BeB⁸⁺ at a bond length of 4, lowest δ state: bounding the electron's mean position along the axis from both sides by a moment bootstrap

An electron moves around two fixed nuclei on the z axis: A, of charge 5, at z = −2, and B, of charge 4, at z = 2. The boron nucleus is A, not B. The electron's distances are a from A and b from B. E is the lowest level with angular momentum 2 about the z axis. In atomic units, without the constant Coulomb energy between A and B,
  H = −∇²/2 + V, with V = −5/a − 4/b.
Take it as known from a trial state that E ≤ −2.36125. The trial state's other means are not bounds, however. The task is to bound the electron's mean position along the axis in the exact state, without a basis set.

The configurations are |a − b| ≤ 4 ≤ a + b. Let c = (a² + b² − 16)/(2ab), the cosine of the angle between the directions to A and B. The lowest state is unique and has no nodes beyond those that its symmetry forces, so it is χ times a function of a and b, where χ = (x + iy)². As ∇²χ = 0, ∇²(χf) = χΔf, where Δf = ∇²f + 2∇χ·∇f/χ. Then
  |∇a|² = 1, |∇b|² = 1, ∇a·∇b = c, Δa = 6/a, Δb = 6/b.
The quantity to bound is the mean of O = a²/8 − b²/8. In the trial state, which comes from a large variational calculation, this mean is about −1.39 (computed).

Let ψ be the lowest state, ⟨X⟩ the mean of X with weight |ψ|², and g = ∇ ln(ψ/χ). For any function f, ⟨f(H − E)⟩ = 0, which after integrating by parts reads
  ⟨f|g|²/2 + f(V − E) − Δf/4⟩ = 0.
For any vector field Y, integrating by parts gives
  ⟨Y·g + div Y/2⟩ = 0,
where div includes the weight |χ|², so that div(h∇v) = ∇h·∇v + hΔv. Here Y and ∇f must stay bounded near the charges, have no jumps, and grow at most like a power, so that no boundary term is left. The bootstrap keeps a few of these identities, forgets that they come from a wave function, and allows any probability distribution of the configuration and of g that satisfies them. The bound is the most extreme mean of any allowed distribution. An identity that this distribution already satisfies can't improve it alone. One that it violates may not either, if other distributions tie with it. To prove a bound, add the identities with multipliers, so that f and Y become sums. Completing the square in g gives
  ⟨f(V − E) − Δf/4 + div Y/2 − |Y|²/(2f)⟩ ≤ 0, provided that f ≥ 0.
As f ≥ 0, this stays true with E raised to −2.36125. Call the function in these brackets U. Then if O + U ≥ C everywhere, ⟨O⟩ ≥ C, and if O − U ≤ C everywhere, ⟨O⟩ ≤ C. “Proved” means that this was verified rigorously for all configurations by Bernstein subdivision. Proved bounds are rounded outwards. Limits are for ε → 0⁺, and a vanishing probability can still add to a mean that is large there. The distributions are rounded, so they meet even the kept identities only to within about 3% of their terms.

Each round scans a list of 28 simple identities (26 for the upper bound) for single additions, taking each f with its matching Y. It also looks for groups, by adding all the identities up to some degree and, if they gain, dropping the least useful in turn. It sets aside additions that gain too little, are numerically doubtful, or would bring more than 6 new identities or 14 in all. Of the rest it keeps the one with the largest estimate of ln(old gap/new gap)/(n + 1), even if another has a better bound. Here n is the number of identities added, and the gap is to the trial state's mean of O. Any other additions shown are picked afterwards, and only if their bounds are worse and don't nearly tie. The tests on the distributions also come afterwards, and play no part in the choice.

First the lower bound. Start with (1), (2) and (3):
  (1) f = 1: ⟨|g|²⟩/2 − 5⟨1/a⟩ − 4⟨1/b⟩ − E = 0.
  (2) Y = ∇a: ⟨∇a·g⟩ + 3⟨1/a⟩ = 0.
  (3) Y = ∇b: ⟨∇b·g⟩ + 3⟨1/b⟩ = 0.
No bound is found with these alone, so the search first adds (4) and (5):
  (4) f = b: ⟨b|g|²⟩/2 − 3⟨1/b⟩/2 − 4 − 5⟨b/a⟩ − E⟨b⟩ = 0.
  (5) Y = b∇a: ⟨b∇a·g⟩ + 3⟨b/a⟩ + ⟨c⟩/2 = 0.
With f = 0.009 + 2.15b and Y = (4b − 1.4)∇a + 2.3∇b, ⟨O⟩ ≥ −1.91 is proved.

Round 1. Some of the candidate identities:
  (6) f = a²: ⟨a²|g|²⟩/2 − 7/2 − 4⟨a²/b⟩ − 5⟨a⟩ − E⟨a²⟩ = 0.
  (7) Y = a²∇a: ⟨a²∇a·g⟩ + 4⟨a⟩ = 0.
  (8) Y = a²∇b: ⟨a²∇b·g⟩ + 3⟨a²/b⟩ + ⟨ac⟩ = 0.
  (9) Y = a∇b: ⟨a∇b·g⟩ + 3⟨a/b⟩ + ⟨c⟩/2 = 0.
  (10) Y = b∇b: ⟨b∇b·g⟩ + 7/2 = 0.
Adding identities to those kept so far would give (computed):
  (6), (7) and (8): ⟨O⟩ ≥ −1.73
  (9): ⟨O⟩ ≥ −1.59
  (10): ⟨O⟩ ≥ −1.68
Keep (9). With f = 0.003 + 2.899b and Y = (5.5b − 2.66)∇a + (2.96 + 0.31a)∇b, ⟨O⟩ ≥ −1.6 is proved.
The allowed distribution with the smallest ⟨O⟩ is about this one (computed), which no wave function has:
  probability 0.357 at a = 1.12, b = 3.98 (on the side of A), with g = −1.67∇a − 0.29∇b
  probability 0.3 at a = 2.58, b = 2.38 (on the side of B), with g = −1.51∇a − 0.545∇b
  probability 0.28 at a = 2.34, b = 6.34 (on the axis, on the side of A), with g = −1.75∇a − 0.2∇b
  probability 0.06 at a = 5.8, b = 1.8 (on the axis, on the side of B), with g = −1.39∇a − 0.911∇b
  probability 0.003 at a = 3.35, b = 0.65 (between A and B, on the side of B), with g = −0.48∇a − 2.12∇b

Round 2. Some of the candidate identities, tested on this distribution with E = −2.36125:
  (10) as above.
    Here the left side is −4.48 + 3.50 ≈ −0.98.
  (11) Y = a∇a: ⟨a∇a·g⟩ + 7/2 = 0.
    Here the left side is −3.79 + 3.50 ≈ −0.29.
  (6) as above.
    Here the left side is 11.1 − 3.5 − 9.5 − 10.9 + 14.2 ≈ 1.4.
  (7) as above.
    Here the left side is −11.0 + 8.7 ≈ −2.3.
  (8) as above.
    Here the left side is −8.10 + 7.10 + 0.81 ≈ −0.19.
  (12) f = a: ⟨a|g|²⟩/2 − 3⟨1/a⟩/2 − 5 − 4⟨a/b⟩ − E⟨a⟩ = 0.
    Here the left side is 3.59 − 0.85 − 5.00 − 2.95 + 5.16 ≈ −0.05.
  (13) f = b²: ⟨b²|g|²⟩/2 − 7/2 − 5⟨b²/a⟩ − 4⟨b⟩ − E⟨b²⟩ = 0.
    Here the left side is 32.1 − 3.5 − 52.8 − 16.1 + 44.4 ≈ 4.1.
  (14) Y = b²∇a: ⟨b²∇a·g⟩ + 3⟨b²/a⟩ + ⟨bc⟩ = 0.
    Here the left side is −34.3 + 31.7 + 1.8 ≈ −0.8.
Adding identities to those kept so far would give (computed):
  (10): ⟨O⟩ ≥ −1.581
  (11): no gain (meaning under about 1% of what is left to gain)
  (6), (7) and (8): ⟨O⟩ ≥ −1.573
  (8), (11), (12), (13) and (14): ⟨O⟩ ≥ −1.465
Keep (8), (11), (12), (13) and (14). Leaving one of them out would give, for example (computed):
  (8), (11), (12) and (13) alone: ⟨O⟩ ≥ −1.516
  (11), (12), (13) and (14) alone: ⟨O⟩ ≥ −1.498
With f = 10.25 − 2.2a + 2.826b + 0.11b² and Y = (13.18 − 4a + 5.4b + 0.2b²)∇a + (4.3 + 1.36a − 0.13a²)∇b, ⟨O⟩ ≥ −1.469 is proved.
The allowed distribution with the smallest ⟨O⟩ is about this one (computed), which no wave function has:
  probability 0.535 at a = 1.36, b = 4.08 (on the side of A), with g = −1.61∇a − 0.29∇b
  probability 0.28 at a = 3.18, b = 3.49 (on the side of A), with g = −1.5∇a − 0.506∇b
  probability 0.12 at a = 2.8, b = 5.4 (on the side of A), with g = −1.64∇a − 0.31∇b
  probability 0.045 at a = 2.35, b = 1.65 (between A and B, on the side of B), with g = −1.32∇a − 0.675∇b
  probability 0.02 at a = 3, b = 7 (on the axis, on the side of A), with g = −1.69∇a − 0.25∇b

Round 3. Some of the candidate identities, tested on this distribution with E = −2.36125:
  (10) as above.
    Here the left side is −3.50 + 3.50 ≈ 0.00.
  (15) Y = ab∇b: ⟨ab∇b·g⟩ + 7⟨a⟩/2 + ⟨bc⟩/2 = 0.
    Here the left side is −8.16 + 7.42 + 0.64 ≈ −0.10.
  (16) Y = b²∇b: ⟨b²∇b·g⟩ + 4⟨b⟩ = 0.
    Here the left side is −15.9 + 16.1 ≈ 0.2.
Adding identities to those kept so far would give (computed):
  (10): no gain
  (15): ⟨O⟩ ≥ −1.457
  (15) and (16): ⟨O⟩ ≥ −1.450
  (16): ⟨O⟩ ≥ −1.463
Keep (15) and (16). With f = 15.839 − 2.74a + 1.943b + 0.24b² and Y = (21.3 − 5a + 3.8b + 0.5b²)∇a + (5.1 + 1.86a − 0.09a² − 0.2ab + 0.04b²)∇b, ⟨O⟩ ≥ −1.452 is proved.
One more round was tried, but did not end in a better proved bound.

Now the upper bound. Start with (1), (2) and (3).
No bound is found with these alone, so the search first adds (9) and (12).
With f = 0.01 + 1.65a and Y = 3.2∇a + (2.7a − 1.6)∇b, ⟨O⟩ ≤ 0.29 is proved.
The allowed distribution with the largest ⟨O⟩ is about this one (computed), which no wave function has:
  probability 0.609 at a = 1.66, b = 3.84 (on the side of A), with g = −1.16∇a − 1.05∇b
  probability 0.34 at a = 5.61, b = 1.61 (on the axis, on the side of B), with g = −0.35∇a − 1.46∇b
  probability 0.051 at a = 0.54, b = 3.46 (between A and B, on the side of A), with g = −3.55∇a + 0.16∇b

Round 1. Some of the candidate identities, tested on this distribution with E = −2.36125:
  (17) f = ab: ⟨ab|g|²⟩/2 − 3⟨a/b⟩/2 − 3⟨b/a⟩/2 − 4⟨a⟩ − 5⟨b⟩ − ⟨c⟩/2 − E⟨ab⟩ = 0.
    Here the left side is 11.0 − 2.2 − 2.7 − 11.8 − 15.3 − 0.2 + 16.6 ≈ −4.6.
  (18) Y = ab∇a: ⟨ab∇a·g⟩ + 7⟨b⟩/2 + ⟨ac⟩/2 = 0.
    Here the left side is −10.9 + 10.7 + 1.0 ≈ 0.8.
  (15) as above.
    Here the left side is −9.8 + 10.3 + 0.3 ≈ 0.8.
  (6) as above.
    Here the left side is 19.9 − 3.5 − 28.4 − 14.7 + 29.3 ≈ 2.6.
  (7) as above.
    Here the left side is −21.6 + 11.8 ≈ −9.8.
  (5) as above.
    Here the left side is −4.65 + 5.50 + 0.18 ≈ 1.03.
  (8) as above.
    Here the left side is −21.3 + 21.3 + 2.0 ≈ 2.0.
Adding identities to those kept so far would give (computed):
  (15), (17) and (18): no gain
  (5): ⟨O⟩ ≤ −0.09
  (6), (7) and (8): ⟨O⟩ ≤ −0.58
Keep (6), (7) and (8). Leaving one of them out would give, for example (computed):
  (6) and (7) alone: ⟨O⟩ ≤ −0.06
With f = 4.57 − 0.45a + 0.5a² and Y = (7.4 + 0.004a²)∇a + (1.6 − 0.8a + a²)∇b, ⟨O⟩ ≤ −0.54 is proved.
The allowed distribution with the largest ⟨O⟩ is about this one (computed), which no wave function has:
  probability 0.68 at a = 1.9, b = 3.7 (on the side of A), with g = −1.34∇a − 0.668∇b
  probability 0.32 at a = 4.2, b = 3.2 (on the side of B), with g = −0.65∇a − 1.38∇b
  probability 0.069ε at a = 4 + ε, b = ε (at B), with g = −0.693∇a − 1.34∇b
  probability 0.02ε at a = ε, b = 4 + ε (at A), with g = −1.62∇a − 0.35∇b

Round 2. Some of the candidate identities, tested on this distribution with E = −2.36125:
  (4) as above.
    Here the left side is 4.63 − 0.53 − 4.00 − 8.24 + 8.36 ≈ 0.22.
  (5) as above.
    Here the left side is −4.82 + 4.94 + 0.10 ≈ 0.22.
  (10) as above.
    Here the left side is −3.70 + 3.50 ≈ −0.20.
  (17) as above.
    Here the left side is 12.5 − 1.6 − 2.5 − 10.5 − 17.7 − 0.1 + 21.4 ≈ 1.5.
  (18) as above.
    Here the left side is −12.1 + 12.4 + 0.4 ≈ 0.7.
  (15) as above.
    Here the left side is −11.0 + 9.2 + 0.3 ≈ −1.5.
  (14) as above.
    Here the left side is −17.2 + 18.0 + 0.7 ≈ 1.5.
  (11) as above.
    Here the left side is −3.50 + 3.50 ≈ 0.00.
Adding identities to those kept so far would give (computed):
  (4), (5) and (10): ⟨O⟩ ≤ −0.79
  (15), (17) and (18): ⟨O⟩ ≤ −0.86
  (5): ⟨O⟩ ≤ −0.61
  (14): ⟨O⟩ ≤ −0.63
  (11): no gain
Keep (15), (17) and (18). Leaving one of them out would give, for example (computed):
  (17) and (18) alone: ⟨O⟩ ≤ −0.77
  (15) and (17) alone: ⟨O⟩ ≤ −0.73
With f = 9.34 + 1.53a + 0.21a² − 0.19ab and Y = (16 − 0.4a² + 0.4ab)∇a + (1.2 + 3.6a + 0.6a² − 0.6ab)∇b, ⟨O⟩ ≤ −0.84 is proved.
The allowed distribution with the largest ⟨O⟩ is about this one (computed), which no wave function has:
  probability 0.6961 at a = 1.75, b = 3.84 (on the side of A), with g = −1.53∇a − 0.466∇b
  probability 0.19 at a = 4.18, b = 1.79 (on the side of B), with g = −0.668∇a − 1.24∇b
  probability 0.11 at a = 3.6, b = 5 (on the side of A), with g = −1.27∇a − 0.787∇b
  probability 0.002 at a = 9, b = 13 (on the axis, on the side of A), with g = −1.7∇a − 0.671∇b
  probability 0.001 at a = 4.21, b = 1.91 (on the side of B), with g = −0.675∇a − 1.23∇b
  probability 0.0009 at a = 3.65, b = 0.35 (between A and B, on the side of B), with g = −0.64∇a − 1.23∇b
  probability 0.027ε at a = ε, b = 4 + ε (at A), with g = −1.71∇a − 0.13∇b

Round 3. Some of the candidate identities, tested on this distribution with E = −2.36125:
  (4) as above.
    Here the left side is 5.13 − 0.47 − 4.00 − 9.37 + 8.48 ≈ −0.23.
  (5) as above.
    Here the left side is −5.64 + 5.62 + 0.11 ≈ 0.09.
  (10) as above.
    Here the left side is −3.21 + 3.50 ≈ 0.29.
  (11) as above.
    Here the left side is −3.52 + 3.50 ≈ −0.02.
  (19) f = a²b: ⟨a²b|g|²⟩/2 − 3⟨a²/b⟩/2 − 7⟨b⟩/2 − 4⟨a²⟩ − 5⟨ab⟩ − ⟨ac⟩ − E⟨a²b⟩ = 0.
    Here the left side is 37.0 − 4.1 − 12.6 − 28.3 − 41.6 − 0.7 + 55.3 ≈ 5.0.
  (20) Y = a²b∇a: ⟨a²b∇a·g⟩ + 4⟨ab⟩ + ⟨a²c⟩/2 = 0.
    Here the left side is −36.8 + 33.3 + 1.2 ≈ −2.3.
  (21) Y = a²b∇b: ⟨a²b∇b·g⟩ + 7⟨a²⟩/2 + ⟨abc⟩ = 0.
    Here the left side is −30.3 + 24.7 + 2.5 ≈ −3.1.
Adding identities to those kept so far would give (computed):
  (4), (5) and (10): ⟨O⟩ ≤ −0.97
  (10): ⟨O⟩ ≤ −0.96
  (11): ⟨O⟩ ≤ −0.88
  (19), (20) and (21): ⟨O⟩ ≤ −1.07
Keep (19), (20) and (21). Leaving one of them out would give, for example (computed):
  (19) and (20) alone: ⟨O⟩ ≤ −0.89
  (19) and (21) alone: ⟨O⟩ ≤ −0.91
With f = 12.76 + 0.14a + 0.73a² − 0.58ab + 0.045a²b and Y = (20.3 − 0.6a² − 0.8ab + 0.4a²b)∇a + (1.98 + 0.9a + 1.9a² + 0.07ab − 0.37a²b)∇b, ⟨O⟩ ≤ −1.05 is proved.

Together, −1.452 ≤ ⟨O⟩ ≤ −1.05.